Raising a lower bound with T1 and T2 operators, a few at a time: 6 electrons in 5 orbitals of cyclopropanone with its C2–C4 bond stretched to 2.30 Å

Cyclopropanone (C₃H₄O, SMILES O=C1CC1, with its heavy atoms numbered from the left), with its C2–C4 bond stretched from 1.46 to 2.30 Å. Bond lengths in Å: O–C2 1.17; C2–C3 1.53; C3–C4 1.43; C4–H7 1.08. We keep 6 electrons in 5 localized RHF/6-31G* orbitals, and freeze the other 24. Filled in the mean field: 1 = σ(C4–H7), 2 = σ(C2–C3–C4), 3 = π(O–C2). Empty: 4 = σ*(O–C2–C4), 5 = σ*(C4–H7).

Let a_p and b_p remove an up and a down electron from orbital p, and E_pq = a_p†a_q + b_p†b_q. Then H = Σ h_pq E_pq + ½ Σ (pq|rs) (E_pq E_rs − δ_qr E_ps) is defined by these rounded integrals, with h_pq = h_qp and (pq|rs) = (qp|rs) = (rs|pq). Any others are set to zero. That can drop small repulsion integrals, apart from their mean field, which we add to h. With that and the rounding, this H is only a model of the active space. Energies are in millihartree.
h11 = −2498, h22 = −2072, h33 = −2092, h44 = −1602, h55 = −1578, h12 = 47, h13 = −4, h14 = −9, h15 = −173, h23 = 55, h24 = −58, h25 = 22, h34 = 8, h35 = 2, h45 = 5
(11|11) = 699, (11|22) = 384, (11|33) = 191, (11|44) = 256, (11|55) = 645, (22|22) = 464, (22|33) = 227, (22|44) = 330, (22|55) = 387, (33|33) = 689, (33|44) = 440, (33|55) = 187, (44|44) = 504, (44|55) = 254, (55|55) = 647
(12|12) = 21, (14|14) = 7, (15|15) = 155, (23|23) = 11, (24|24) = 70, (25|25) = 17, (34|34) = 93, (45|45) = 5
(11|12) = −6, (11|13) = 2, (11|14) = 3, (11|15) = 4, (11|23) = 22, (11|24) = 74, (11|25) = −18, (11|34) = 30, (22|12) = −13, (22|13) = −2, (22|14) = −6, (22|15) = 80, (22|23) = 12, (22|24) = 54, (22|34) = 45, (22|35) = −2, (22|45) = −3, (33|12) = 8, (33|13) = 5, (33|14) = 5, (33|15) = 11, (33|23) = −11, (33|24) = −73, (33|25) = 3, (33|34) = −132, (33|45) = 3, (44|12) = 3, (44|13) = 3, (44|14) = 5, (44|15) = 36, (44|23) = −30, (44|24) = −80, (44|25) = 3, (44|34) = 27, (44|45) = 2, (55|12) = −3, (55|14) = 2, (55|15) = −8, (55|23) = 22, (55|24) = 74, (55|25) = −13, (55|34) = 30
(12|13) = 4, (12|14) = 11, (12|15) = −8, (12|23) = −3, (12|24) = −8, (12|25) = 15, (12|34) = −2, (12|35) = 3, (12|45) = 8, (13|14) = 3, (13|24) = −2, (13|25) = 2, (13|45) = 2, (14|23) = −2, (14|24) = −5, (14|25) = 7, (14|35) = 2, (14|45) = 5, (15|23) = 8, (15|24) = 26, (15|25) = 5, (15|34) = 11, (15|45) = 2, (23|24) = 24, (23|25) = −2, (23|34) = −13, (24|25) = −4, (24|34) = −6, (24|45) = −2, (25|35) = 3, (25|45) = 8, (35|45) = 2

E₀ is the lowest energy of this finite-basis H for 6 electrons with total spin 0. ⟨H⟩ is linear in the moments γ_pq = ⟨E_pq⟩ and Γ(pq|rs) = ⟨E_pq E_rs⟩ − δ_qr γ_ps, the spin-free one- and two-electron reduced density matrices (RDMs). As H is real, we can take the state to be real, with γ_pq = γ_qp and Γ(pq|rs) = Γ(rs|pq) = Γ(qp|sr). Minimizing ⟨H⟩ over all values of the moments that meet a chosen set of necessary conditions is a semidefinite program, and gives a lower bound (the variational 2-RDM method, or bootstrap).

Our operators are the excitations E_pq, the triplet excitations M_pq = √6 b_p†a_q, the singlet pairs S_pq = b_q a_p + b_p a_q, the triplet pairs T_pq = √6 a_q a_p, the hole pairs S† and T†, and c_p = √2 a_p and c†. The square roots only clear fractions. Averaging a state over all directions of its spin leaves γ and Γ unchanged, so we always do so, for trial states too. Then γ and Γ determine the averages of our operators' products, through ⟨a_p†a_q⟩ = γ_pq/2, ⟨a_p†b_r†b_s a_q⟩ = [2Γ(pq|rs) + Γ(ps|rq)]/6 and ⟨a_p†a_r†a_s a_q⟩ = [Γ(pq|rs) − Γ(ps|rq)]/6, and the same with a and b exchanged.

The N-representability conditions that we impose are:
- Sum rules, two for the number of electrons and one for the total spin: Σ γ_pp = 6, Σ_r Γ(pq|rr) = 5γ_pq and Σ_r Γ(pr|rq) = −γ_pq.
- The square O†O has ⟨O†O⟩ ≥ 0 for every real combination O of the operators in a chosen basis, so that their moment matrix ⟨A†B⟩ is positive semidefinite. It has a block for each type of operator, and the constant 1 counts as type E. Complete blocks give the P (S, T), Q (S†, T†) and G (E, M) conditions.

For a cubic operator O, the three-body terms cancel in the anticommutator {O†, O} = O†O + OO†, which we take as its square. So ⟨{O†, O}⟩ ≥ 0 is one more condition on the same moments (Erdahl). Cubic operators in the basis get blocks of their own, with entries ⟨{A†, B}⟩. The blocks Ec and Ma hold the products E_pq c_r (spin 1/2) and M_pq a_r (spin 3/2), and if complete they give the T2 condition. Sc and Ta hold S_pq c_r (spin 1/2) and T_pq a_r (spin 3/2), and give T1. Not all are independent, as S_pq c_r + S_qr c_p + S_rp c_q = 0.

This H is small enough to diagonalize, so we do that first. To make a trial state, we take the main kets of the exact lowest state, and optimize and round their amplitudes. This trial state, which we don't normalize, gives an upper bound. In its kets, pq creates the singlet pair a_p†b_q† + a_q†b_p†, and pp creates a_p†b_p†.
ψ = 1000|11 22 33⟩ − 85|22 33 55⟩ − 72|11 22 44⟩ − 60|11 33 44⟩ + 16|11 22 34⟩ − 13|11 24 33⟩ − 10|15 24 33⟩ − 9|11 33 55⟩ + 7|12 33 45⟩ − 7|15 22 34⟩ + 6|22 44 55⟩ + 5|12 33 55⟩ + 5|33 44 55⟩ + 3|11 33 45⟩ − 3|15 33 44⟩ − 3|22 33 44⟩ + 2|11 23 55⟩ − 2|14 22 35⟩ + 2|15 22 44⟩ − |12 33 44⟩ − |14 33 55⟩ + |15 23 44⟩ − |22 34 55⟩
Its energy is U ≈ −8354.001, and its correlation energy, counted from its first ket, is 26. The orbitals hold 1.98, 1.99, 1.99, 0.02 and 0.02 electrons. By the gap we mean U minus the lower bound, and by a gain or loss a rise or fall of the lower bound. We also use E₀ to judge our progress and decide when to stop.

We start with every linear and quadratic operator in the basis. The bound is then −8354.736.

At each step we look for single operators or small groups that would rule out the current minimizer, and shortlist them, mainly by cheap estimates that use ψ. We try each candidate by solving again, and keep the one that raises the bound most per operator. Those that we show or work through are picked afterwards: the winner, and a sample that favours large gains and violations. Choices are made before rounding, and ties or very near ties are broken arbitrarily. Gains, losses and computed bounds follow from the rounded gaps, so a very small gain or loss shows as zero. Moments, matrix entries, weights and other diagnostics are each rounded from unrounded values, so they can disagree in the last digits, or show as zero when small. Numbers are computed in floating point unless they are called proved. Proved bounds are rounded outwards, and the windows between them come from the printed numbers, as do percentages. By the minimizer we mean the optimal moments, taken near their analytic centre if they aren't unique.

The dual solution is a certificate: it writes ⟨H⟩ as the bound plus nonnegative terms, such as weighted squares. A term's slack is its value in ψ, so the slacks add up to the gap and show where the bound, or ψ, falls short. In a tight certificate, an operator's square can therefore have a large weight only if the operator nearly annihilates ψ. A certificate's split into squares isn't unique, so squares that we quote in different places can come from different splits. If a square averages to −v at the minimizer, forcing it up to zero should raise the bound by about kv²/2, where k is its stiffness. A new operator often gains more than that, since it allows other squares too. One extra solve gives the stiffness of every square: 1/k = gᵀ(∇²Φ)⁻¹g, where g is the gradient of that average with respect to the independent moments, and Φ = −μ Σ log det is the interior-point solver's barrier, summed over the blocks and scalar inequalities, at the central path's point with μ = gap/200.

Step 1. The gap is 0.735. We try 22 candidates, and show 7.
Slack in each block or other part of the certificate, leaving out any that rounds to zero: E 0.43, M 0.11, S 0.06, S† 0.05, T† 0.09.
Terms with most slack, taking at most one from each block: the square of E21 − 0.81 E11 − 0.77 E55 + 1.59 + … with weight 37 has 0.30; the square of T15† − 0.55 T24† − 0.18 T34† + 0.12 T25† + … with weight 72 has 0.09.
add | lowest eigenvector of the enlarged matrix | eigenvalue −v | eigenvector's square in ψ | k | kv²/2 | gain
M11a2, M41a5 | 0.9 M41a5 − 0.4 M11a2 | −0.0020 | 0.00032 | 48000 | 0.10 | 0.074
M11a4, M12a5, M22a4 | 0.8 M22a4 − 0.5 M11a4 − 0.3 M12a5 | −0.0031 | 0.0010 | 23000 | 0.11 | 0.137
M12a5, M21a5, M22a4 | 0.9 M22a4 − 0.5 M21a5 − 0.2 M12a5 | −0.0028 | 0.00077 | 83000 | 0.33 | 0.238
M12a5, M22a4 | M22a4 − 0.2 M12a5 | −0.0020 | 0.00055 | 78000 | 0.16 | 0.135
M41a5 | M41a5 | −0.0010 | 0.00073 | 78000 | 0.039 | 0.044
S11c4, S12c5, S25c1 | 0.7 S12c5 − 0.7 S25c1 + 0.1 S11c4 | −0.0022 | 0.00093 | 67000 | 0.16 | 0.129
S11c5, S22c5 | S11c5 − 0.2 S22c5 | −0.0022 | 0.00062 | 34000 | 0.082 | 0.056
We keep M12a5, M21a5 and M22a4. Since M12a5 puts an electron into the nearly full σ(C4–H7), and its adjoint puts an electron into the nearly full σ(C2–C3–C4), both nearly annihilate ψ, and its square averages to only 0.065 there. The new certificate has M12a5 in the square of M22a4 − 0.58 M21a5 − 0.18 M12a5, with weight 103, and its cross terms with M12a5 supply 38 of the coefficient 52 of Γ(15|42) in ⟨H⟩.

Step 2. The gap is 0.497. We try 49 candidates, and show 9.
Slack by part: E 0.19, M 0.10, S 0.07, S† 0.05, T† 0.04, Ma 0.05.
The minimizer has γ55 = 0.0164 (0.0157 in ψ) and Γ(22|55) = 0.0292 (0.0298 in ψ). For A = S25c1,
⟨{A†, A}⟩ = 4 − 2γ11 − 2γ22 − 2γ55 + Γ(11|22) + Γ(11|55) + 2Γ(22|55) + 2Γ(25|52) = −0.00039
So O = A has ⟨{O†, O}⟩ = −0.00039, against 0.00028 in ψ.
Adding S25c1 would give the enlarged matrix the lowest eigenvalue −0.00039, whose eigenvector's square has stiffness 13000, which suggests a gain of 0.001. It gains 0.001.
Other candidates:
add | eigenvector | −v | in ψ | k | kv²/2 | gain
M13a5, M33a4 | 0.8 M33a4 + 0.5 M22a4 − 0.4 M21a5 − 0.1 M13a5 + … | −0.0018 | 0.0010 | 110000 | 0.18 | 0.150
M23a4, M32a4 | 0.6 M22a4 + 0.5 M23a4 + 0.5 M32a4 − 0.3 M21a5 + … | −0.0017 | 0.00085 | 56000 | 0.081 | 0.086
M33a4 | 0.8 M22a4 + 0.6 M33a4 − 0.2 M21a5 − 0.1 M12a5 | −0.00070 | 0.00020 | 250000 | 0.061 | 0.069
M41a5 | 0.9 M41a5 − 0.3 M21a5 + 0.09 M22a4 − 0.04 M12a5 | −0.0013 | 0.00063 | 42000 | 0.035 | 0.061
M42a4 | 0.9 M22a4 − 0.4 M21a5 + 0.2 M42a4 − 0.2 M12a5 | −0.00019 | 0.00042 | 240000 | 0.004 | 0.011
M51a3 | 0.7 M21a5 − 0.7 M22a4 + 0.2 M12a5 − 0.007 M51a3 | −0.00023 | 0.00049 | 400000 | 0.011 | 0.022
M54a5 | 0.8 M54a5 − 0.5 M21a5 + 0.3 M22a4 + … | −0.0014 | 0.00033 | 12000 | 0.012 | 0.010
S25c1, S35c1 | 0.9 S25c1 + 0.5 S35c1 | −0.0010 | 0.00022 | 36000 | 0.018 | 0.013
We keep M13a5 and M33a4. Since M13a5 puts an electron into the nearly full σ(C4–H7), and its adjoint puts an electron into the nearly full π(O–C2), both nearly annihilate ψ, and its square averages to only 0.075 there. The new certificate has M13a5 in the square of M22a4 − 0.8 M21a5 + 0.78 M33a4 − 0.09 M13a5 + …, with weight 74, and its cross terms with M13a5 supply 11 of the coefficient 22 of Γ(15|43) in ⟨H⟩.

Step 3. The gap is 0.347. We try 48 candidates, and show 8.
Terms with most slack: the square of E24 − 0.98 E15 + 0.8 E11 − 1.65 + … with weight 124 has 0.06; the square of M22a4 − 0.71 M21a5 + 0.51 M33a4 − 0.19 M12a5 + … with weight 116 has 0.06.
The minimizer has γ44 = 0.01964 (0.01933 in ψ) and Γ(22|44) = 0.0227 (0.0231 in ψ). For A = S44c2, B = S15c4 and C = S33c2,
⟨{A†, A}⟩ = 8 − 4γ22 − 8γ44 + 4Γ(22|44) + 4Γ(44|44) = 0.0403
⟨{A†, B}⟩ = −2Γ(12|54) − 2Γ(14|52) = 0.0029, ⟨{B†, B}⟩ = 4 − 2γ11 − 2γ44 − 2γ55 + Γ(11|44) + 2Γ(11|55) + 2Γ(15|51) + Γ(44|55) = 0.004
⟨{A†, C}⟩ = 4Γ(34|34) = −0.573, ⟨{B†, C}⟩ = 0, ⟨{C†, C}⟩ = 8 − 4γ22 − 8γ33 + 4Γ(22|33) + 4Γ(33|33) = 7.92
So O = A − 0.4B + 0.07C has ⟨{O†, O}⟩ = −0.0028, against 0.00055 in ψ.
Adding S15c4, S33c2 and S44c2 would give eigenvalue −0.0024 and stiffness 10000, so we expect 0.029. They gain 0.025, though none of them helps alone.
Other candidates:
add | eigenvector | −v | in ψ | k | kv²/2 | gain
M21a4 | 0.9 M22a4 − 0.4 M21a5 − 0.1 M12a5 − 0.09 M21a4 + … | −0.00053 | 0.00025 | 160000 | 0.022 | 0.047
M23a5 | 0.7 M22a4 − 0.7 M33a4 − 0.1 M21a5 + 0.05 M23a5 + … | −0.00010 | 0.00042 | 180000 | 0.001 | 0.003
M31a5 | 0.7 M22a4 − 0.5 M21a5 − 0.5 M31a5 − 0.2 M12a5 + … | −0.00024 | 0.00024 | 160000 | 0.005 | 0.013
M42a4 | 0.9 M22a4 − 0.3 M21a5 − 0.3 M33a4 + 0.2 M42a4 + … | −0.00020 | 0.00041 | 160000 | 0.003 | 0.009
M51a5 | 0.7 M21a5 − 0.5 M22a4 + 0.3 M51a5 − 0.3 M33a4 + … | −0.00021 | 0.00032 | 41000 | 0.001 | 0.004
M52a5 | 0.8 M22a4 − 0.5 M21a5 − 0.2 M52a5 + 0.2 M33a4 + … | −0.00019 | 0.00044 | 87000 | 0.002 | 0.005
M54a5 | 0.8 M54a5 − 0.6 M21a5 + 0.2 M22a4 + … | −0.0010 | 0.00022 | 4200 | 0.002 | 0.004
We keep M21a4, which takes two electrons from σ(C4–H7) and σ*(O–C2–C4) and puts one into σ(C2–C3–C4).

Step 4. The gap is 0.300. We try 44 candidates, and show 7.
The minimizer has Γ(44|55) = 0.007 (0.001 in ψ). For A = M41a5, B = M44a5 and C = M52a5,
⟨{A†, A}⟩ = 3γ44 − 2Γ(11|44) + Γ(11|55) − Γ(14|41) − Γ(15|51) − 2Γ(44|55) − Γ(45|54) = −0.0007
⟨{A†, B}⟩ = −3Γ(14|44) + Γ(14|55) − Γ(15|54) = −0.0012, ⟨{B†, B}⟩ = 3γ44 − 3Γ(44|44) − Γ(44|55) − 2Γ(45|54) = 0.002
⟨{A†, C}⟩ = −2Γ(12|54) − Γ(14|52) = 0.0023, ⟨{B†, C}⟩ = −2Γ(24|45) − Γ(25|44) = 0.001, ⟨{C†, C}⟩ = 3γ55 − Γ(22|55) − 2Γ(25|52) − 3Γ(55|55) = 0.006
So O = A + 0.3B − 0.3C has ⟨{O†, O}⟩ = −0.0023, against 0.00069 in ψ.
Adding M41a5, M44a5 and M52a5 would give eigenvalue −0.0028 and stiffness 13000, so we expect 0.051. They gain 0.070, and separately they gain 0.041, 0.013 and 0.009.
Other candidates:
add | eigenvector | −v | in ψ | k | kv²/2 | gain
E41c5 | E41c5 | −0.0013 | 0.00061 | 5000 | 0.004 | 0.002
M11a2, M41a5 | 0.8 M41a5 − 0.5 M11a2 − 0.3 M21a5 + 0.1 M22a4 + … | −0.0024 | 0.00032 | 12000 | 0.035 | 0.057
M21a2 | 0.7 M22a4 + 0.5 M21a2 − 0.5 M21a5 − 0.1 M12a5 + … | −0.00035 | 0.00054 | 16000 | 0.001 | 0.002
M41a5 | 0.9 M41a5 − 0.4 M21a5 + 0.1 M22a4 + 0.06 M33a4 + … | −0.0011 | 0.00060 | 61000 | 0.037 | 0.041
M54a5 | 0.8 M54a5 − 0.5 M21a5 + 0.2 M22a4 + 0.2 M33a4 + … | −0.0014 | 0.00022 | 3900 | 0.004 | 0.008
S15c4, S33c2, S44c2 | 0.9 S44c2 − 0.3 S15c4 + 0.07 S33c2 | −0.0033 | 0.00046 | 14000 | 0.076 | 0.053
We keep M41a5, which takes two electrons from σ(C4–H7) and σ*(C4–H7) and puts one into σ*(O–C2–C4).

Step 5. The gap is 0.259. We try 44 candidates, and show 9.
Terms with most slack: the square of M41a5 + 0.99 M33a4 − 0.75 M21a5 + 0.38 M22a4 + … with weight 50 has 0.06; the square of E15 + 0.18 E24 − 0.12 E33 + 0.43 + … with weight 475 has 0.044; the square of S22† + 0.74 S34† − 0.55 S11† + 0.54 S24† + … with weight 29 has 0.022.
(a) The minimizer has Γ(44|55) = 0.005 (0.001 in ψ). For A = M41a5 and B = M11a2,
⟨{A†, A}⟩ = 3γ44 − 2Γ(11|44) + Γ(11|55) − Γ(14|41) − Γ(15|51) − 2Γ(44|55) − Γ(45|54) = 0.0000
⟨{A†, B}⟩ = −Γ(12|54) − 2Γ(14|52) = 0.0021, ⟨{B†, B}⟩ = 3γ11 − 3Γ(11|11) − Γ(11|22) − 2Γ(12|21) = 0.0018
So O = A − 0.7B has ⟨{O†, O}⟩ = −0.0021, against 0.00051 in ψ.
Adding M11a2 would give eigenvalue −0.0017 and stiffness 8600, so we expect 0.012. It gains 0.016.
(b) The minimizer has Γ(44|55) = 0.005 (0.001 in ψ). For A = M41a5 and B = M52a5,
⟨{A†, A}⟩ = 3γ44 − 2Γ(11|44) + Γ(11|55) − Γ(14|41) − Γ(15|51) − 2Γ(44|55) − Γ(45|54) = 0.0000
⟨{A†, B}⟩ = −2Γ(12|54) − Γ(14|52) = 0.0026, ⟨{B†, B}⟩ = 3γ55 − Γ(22|55) − 2Γ(25|52) − 3Γ(55|55) = 0.005
So O = A − 0.4B has ⟨{O†, O}⟩ = −0.0013, against 0.00033 in ψ.
Adding M52a5 would give eigenvalue −0.0012 and stiffness 28000, so we expect 0.020. It gains 0.020.
(c) The minimizer has Γ(44|55) = 0.005 (0.001 in ψ). For A = E41c5,
⟨{A†, A}⟩ = 2γ44 + Γ(11|55) + 2Γ(14|41) − Γ(44|55) = −0.00035
So O = A has ⟨{O†, O}⟩ = −0.00035, against 0.00061 in ψ.
Adding E41c5 would give eigenvalue −0.00035 and stiffness 3700, so we expect less than 0.001. It gains 0.000.
Gains from other candidates: M11a2, M11a3 and M11a5 → 0.025; M11a3 → 0.008; M11a4 → 0.007; M31a5 → 0.017; M51a5 and M54a5 → 0.020; S15c4, S33c2 and S44c2 → 0.024.
We keep M52a5, which takes two electrons from σ(C2–C3–C4) and σ*(C4–H7) and puts one into σ*(C4–H7). The new certificate has M52a5 in the square of M41a5 + 0.95 M33a4 − 0.58 M21a5 − 0.09 M52a5 + …, with weight 52, and its cross terms with M52a5 supply 8.9 of the coefficient 14 of Γ(14|52) in ⟨H⟩.

Step 6. The gap is 0.239. We try 46 candidates, and show 6.
The minimizer has Γ(14|41) = −0.0180 (−0.0191 in ψ; coefficient 7 in ⟨H⟩, counting every term with this moment) and Γ(12|54) = −0.00027 (−0.00061 in ψ; coefficient 16 in ⟨H⟩). For A = M11a4, B = M21a5, C = M12a5 and D = M13a5,
⟨{A†, A}⟩ = 3γ11 − 3Γ(11|11) − Γ(11|44) − 2Γ(14|41) = 0.0052
⟨{A†, B}⟩ = −2Γ(12|54) − Γ(14|52) = 0.00039, ⟨{B†, B}⟩ = 3γ22 − 2Γ(11|22) + Γ(11|55) − Γ(12|21) − Γ(15|51) − 2Γ(22|55) − Γ(25|52) = 0.0012
⟨{A†, C}⟩ = Γ(12|45) − Γ(15|42) = −0.0152, ⟨{B†, C}⟩ = −3Γ(12|12) = −0.0054, ⟨{C†, C}⟩ = 3γ11 − 2Γ(11|22) − 2Γ(11|55) − Γ(12|21) − Γ(15|51) + Γ(22|55) − Γ(25|52) = 0.058
⟨{A†, D}⟩ = Γ(13|45) − Γ(15|43) = −0.0097, ⟨{B†, D}⟩ = −3Γ(12|13) = −0.0024, ⟨{C†, D}⟩ = −2Γ(11|23) − Γ(12|31) + Γ(23|55) − Γ(25|53) = 0.0005, ⟨{D†, D}⟩ = 3γ11 − 2Γ(11|33) − 2Γ(11|55) − Γ(13|31) − Γ(15|51) + Γ(33|55) − Γ(35|53) = 0.075
So O = A + 0.8B + 0.3C + 0.2D has ⟨{O†, O}⟩ = −0.0015, against 0.0012 in ψ.
Adding M11a4 would give eigenvalue −0.0015 and stiffness 5400, so we expect 0.006. It gains 0.016.
Other candidates:
add | eigenvector | −v | in ψ | k | kv²/2 | gain
E41c5 | E41c5 | −0.00023 | 0.00061 | 6000 | <0.001 | 0.000
M31a5 | 0.6 M22a4 − 0.5 M31a5 − 0.5 M21a5 − 0.2 M12a5 + … | −0.00029 | 0.00014 | 150000 | 0.006 | 0.017
M44a5 | 0.7 M41a5 + 0.5 M22a4 + 0.5 M44a5 − 0.2 M21a5 + … | −0.00075 | 0.00091 | 11000 | 0.003 | 0.009
M54a5 | 0.7 M54a5 + 0.5 M21a5 − 0.4 M22a4 − 0.4 M41a5 + … | −0.0011 | 0.00015 | 9500 | 0.006 | 0.016
S22c3, S44c3 | S44c3 + 0.06 S22c3 | −0.0010 | 0.00028 | 20000 | 0.010 | 0.007
We keep M31a5, which takes two electrons from σ(C4–H7) and σ*(C4–H7) and puts one into π(O–C2).

Step 7. The gap is 0.222. We try 43 candidates, and show 10.
Slack by part: E 0.083, M 0.028, S 0.017, S† 0.022, T† 0.018, Ma 0.054.
(a) The minimizer has Γ(14|41) = −0.0179 (−0.0191 in ψ; coefficient 7 in ⟨H⟩) and Γ(12|54) = −0.0003 (−0.0006 in ψ; coefficient 16 in ⟨H⟩). For A = M11a4, B = M21a5, C = M12a5 and D = M13a5,
⟨{A†, A}⟩ = 3γ11 − 3Γ(11|11) − Γ(11|44) − 2Γ(14|41) = 0.0049
⟨{A†, B}⟩ = −2Γ(12|54) − Γ(14|52) = 0.00036, ⟨{B†, B}⟩ = 3γ22 − 2Γ(11|22) + Γ(11|55) − Γ(12|21) − Γ(15|51) − 2Γ(22|55) − Γ(25|52) = 0.0012
⟨{A†, C}⟩ = Γ(12|45) − Γ(15|42) = −0.0151, ⟨{B†, C}⟩ = −3Γ(12|12) = −0.0056, ⟨{C†, C}⟩ = 3γ11 − 2Γ(11|22) − 2Γ(11|55) − Γ(12|21) − Γ(15|51) + Γ(22|55) − Γ(25|52) = 0.058
⟨{A†, D}⟩ = Γ(13|45) − Γ(15|43) = −0.0093, ⟨{B†, D}⟩ = −3Γ(12|13) = −0.0013, ⟨{C†, D}⟩ = −2Γ(11|23) − Γ(12|31) + Γ(23|55) − Γ(25|53) = 0.001, ⟨{D†, D}⟩ = 3γ11 − 2Γ(11|33) − 2Γ(11|55) − Γ(13|31) − Γ(15|51) + Γ(33|55) − Γ(35|53) = 0.07
So O = A + 0.7B + 0.3C + 0.1D has ⟨{O†, O}⟩ = −0.0015, against 0.00045 in ψ.
Adding M11a4 would give eigenvalue −0.0016 and stiffness 3700, so we expect 0.005. It gains 0.016.
(b) The minimizer has Γ(25|52) = −0.0140 (−0.0153 in ψ; coefficient 17 in ⟨H⟩) and Γ(44|55) = 0.005 (0.001 in ψ). For A = M22a4, B = M54a5 and C = M12a5,
⟨{A†, A}⟩ = 3γ22 − 3Γ(22|22) − Γ(22|44) − 2Γ(24|42) = 0.00113
⟨{A†, B}⟩ = Γ(22|55) + 2Γ(25|52) = −0.00014, ⟨{B†, B}⟩ = 3γ55 − Γ(44|55) − 2Γ(45|54) − 3Γ(55|55) = 0.0018
⟨{A†, C}⟩ = −2Γ(12|45) − Γ(15|42) = 0.0066, ⟨{B†, C}⟩ = −Γ(12|45) − 2Γ(15|42) = −0.0085, ⟨{C†, C}⟩ = 3γ11 − 2Γ(11|22) − 2Γ(11|55) − Γ(12|21) − Γ(15|51) + Γ(22|55) − Γ(25|52) = 0.058
So O = A − 0.9B − 0.25C has ⟨{O†, O}⟩ = −0.00066, against 0.00079 in ψ.
Adding M54a5 would give eigenvalue −0.0012 and stiffness 6900, so we expect 0.005. It gains 0.016.
Gains from other candidates: E41c5 → 0.000; M22a5 and M42a5 → 0.014; M22a5, M42a5 and M44a5 → 0.024; M24a5 → 0.002; M32a3 → 0.005; M43a4 → 0.005; M51a5 → 0.008; S22c3 and S44c3 → 0.005.
We keep M11a4, which takes two electrons from σ(C4–H7) and σ*(O–C2–C4) and puts one into σ(C4–H7). The new certificate has M11a4 in the square of M11a4 + 0.52 M33a4 + 0.5 M22a4 + 0.22 M12a5 + …, with weight 36, and its cross terms with M11a4 supply all of the coefficient 16 of Γ(12|45) in ⟨H⟩.

Step 8. The gap is 0.206. We try 45 candidates, and show 10.
add | eigenvector | −v | in ψ | k | kv²/2 | gain
E41c5 | E41c5 | −0.00063 | 0.00061 | 45000 | 0.009 | 0.009
M11a5 | 0.7 M11a5 − 0.6 M41a5 + 0.1 M52a5 − 0.1 M31a5 + … | −0.0010 | 0.00025 | 7700 | 0.004 | 0.005
M11a5, M44a5 | 0.6 M11a5 − 0.6 M41a5 − 0.4 M44a5 − 0.2 M22a4 + … | −0.0017 | 0.00068 | 5000 | 0.007 | 0.019
M22a3 | 0.6 M33a4 − 0.5 M22a4 + 0.3 M41a5 + 0.1 M22a3 + … | −0.000074 | 0.00020 | 560000 | 0.002 | 0.004
M23a4, M32a4 | 0.6 M23a4 + 0.5 M22a4 + 0.5 M32a4 − 0.3 M21a5 + … | −0.0010 | 0.00036 | 44000 | 0.022 | 0.030
M31a3 | 0.6 M21a5 + 0.5 M11a4 − 0.4 M41a5 − 0.3 M31a3 + … | −0.00011 | 0.00027 | 68000 | <0.001 | 0.002
M44a5 | 0.6 M41a5 + 0.5 M22a4 + 0.5 M44a5 − 0.2 M52a5 + … | −0.00064 | 0.00085 | 14000 | 0.003 | 0.010
M51a4 | 0.7 M11a4 + 0.5 M21a5 − 0.2 M33a4 − 0.05 M51a4 + … | −0.000081 | 0.00021 | 360000 | 0.001 | 0.003
M51a5 | 0.7 M21a5 + 0.5 M51a5 − 0.4 M22a4 + 0.3 M41a5 + … | −0.00045 | 0.00021 | 21000 | 0.002 | 0.007
S22c3, S44c3 | S44c3 + 0.06 S22c3 | −0.00092 | 0.00028 | 29000 | 0.012 | 0.008
We keep M23a4 and M32a4.

Step 9. The gap is 0.176. We try 41 candidates.
Terms with most slack: the square of E15 + 0.26 E24 − 0.13 E33 + 0.51 + … with weight 405 has 0.040; the square of M41a5 + 0.75 M33a4 − 0.23 M21a5 − 0.23 M52a5 + … with weight 60 has 0.026.
As a check, we then solve for each operator not yet in block Ma, with these gains: M11a2 → 0.002; M11a3 → 0.001; M11a5 → 0.008; M12a3 → 0.000; M12a4 → 0.002; M13a4 → 0.000; M14a5 → 0.010; M21a2 → 0.006; M21a3 → 0.000; M22a3 → 0.006; M22a5 → 0.006; M23a5 → 0.003; M24a5 → 0.002; M31a2 → 0.001; M31a3 → 0.000; M31a4 → 0.000; M32a3 → 0.002; M32a5 → 0.000; M33a5 → 0.002; M34a5 → 0.001; M41a2 → 0.005; M41a3 → 0.000; M41a4 → 0.002; M42a3 → 0.004; M42a4 → 0.005; M42a5 → 0.007; M43a4 → 0.009; M43a5 → 0.000; M44a5 → 0.007; M51a2 → 0.011; M51a3 → 0.001; M51a4 → 0.001; M51a5 → 0.006; M52a3 → 0.001; M52a4 → 0.001; M53a4 → 0.000; M53a5 → 0.000; M54a5 → 0.000.
The best of these is also the best of our candidates. We keep M51a2, which takes two electrons from σ(C4–H7) and σ(C2–C3–C4) and puts one into σ*(C4–H7).

In tables, O combines the new operators, and perhaps some already in the basis, so that its square has a negative average at the minimizer.

Steps 10 to 20, showing only what we keep:
step | gap | add | O | ⟨{O†, O}⟩ | in ψ | gain
10 | 0.165 | M21a2, M42a5 | M21a2 + 0.8 M22a4 − 0.7 M21a5 − 0.2 M12a5 − 0.2 M21a4 − 0.1 M42a5 | −0.0013 | 0.0015 | 0.018
11 | 0.147 | M11a5 | M11a5 − 0.8 M41a5 − 0.1 M21a4 | −0.0017 | 0.00079 | 0.010
12 | 0.137 | M31a4 | M11a5 − 0.1 M21a4 − 0.06 M31a4 − 0.006 M51a2 | −0.00022 | 0.00012 | 0.014
13 | 0.123 | M51a5 | M21a5 + 0.9 M51a5 − 0.1 M42a5 − 0.01 M51a2 | −0.00038 | 0.00033 | 0.011
14 | 0.112 | M14a5 | M41a5 − 0.4 M52a5 − 0.1 M21a5 + 0.04 M42a5 + 0.005 M14a5 | −0.000055 | 0.00016 | 0.007
15 | 0.105 | M51a4 | (no short one found with round coefficients and a sizeable violation) | – | – | 0.008
16 | 0.097 | M24a5 | M41a5 − 0.4 M52a5 + 0.07 M42a5 − 0.005 M24a5 + 0.004 M14a5 | −0.000032 | 0.00010 | 0.007
17 | 0.090 | M22a5 | M22a5 + 0.4 M21a2 + 0.2 M21a4 − 0.08 M42a5 − 0.012 M24a5 + 0.006 M51a2 | −0.00010 | 0.000092 | 0.008
18 | 0.082 | M11a3 | (no short one found with round coefficients and a sizeable violation) | – | – | 0.006
19 | 0.076 | M33a5 | (no short one found with round coefficients and a sizeable violation) | – | – | 0.004
20 | 0.072 | M34a5 | (no short one found with round coefficients and a sizeable violation) | – | – | 0.007

With 25 operators added, the bound is −8354.066 and the gap is 0.065. We stop here, because little is left to gain in this way.

To judge what completing one block would gain, we can add up kv²/2 over the negative eigenvectors that it would have at the last minimizer:
block | lowest eigenvalue | Σ kv²/2 | gain
Ec | −0.00044 | 0.042 | 0.049
Ma | −0.00049 | 0.011 | 0.015
Sc | −0.00029 | 0.006 | 0.013
Ta | 0 | 0 | 0.000
Completing every cubic block would leave a gap of 0.016.

The sum-of-squares certificate for the conditions that we chose, rounded to rational numbers and verified in exact arithmetic, proves E₀ ≥ −8354.066. These are some of its main squares:
weight | operator | slack
335 | E15 + 0.24 E24 − 0.13 E33 + 0.33 + … | 0.029
299 | S33† − 0.26 S34† − 0.14 S23† + 0.07 S44† + … | 0.002
219 | S11† + 0.15 S22† + 0.09 S55† + 0.07 S23† + … | 0.002
155 | M11a5 + 0.52 M22a5 + 0.43 M22a4 + 0.38 M33a5 + … | 0.003
85 | M11a4 + 0.6 M21a5 + 0.43 M22a4 + 0.28 M12a5 + … | 0.006
63 | M22a5 + 0.79 M33a5 − 0.36 M22a4 + 0.29 M21a2 + … | 0.002
To see why S33† and S44† go together, note that S33†|11 22 44⟩ = S44†|11 22 33⟩. These kets have amplitudes −72 and 1000 in ψ, so they cancel in S33† + 0.072 S44†. Its square averages to 0.00003 in ψ, against 0.021 for S33† alone.
Note that S11†|22 33 55⟩ = S55†|11 22 33⟩. These kets have amplitudes −85 and 1000 in ψ, so they cancel in S11† + 0.085 S55†. Its square averages to 0.00005 in ψ, against 0.029 for S11† alone.

With the trial state, we have proved −8354.066 ≤ E₀ ≤ −8354.000, a window of 0.066, or 0.25% of ψ's correlation energy. Our earlier diagonalization gave E₀ ≈ −8354.015, so the lower bound is off by 0.051 and the upper by 0.015.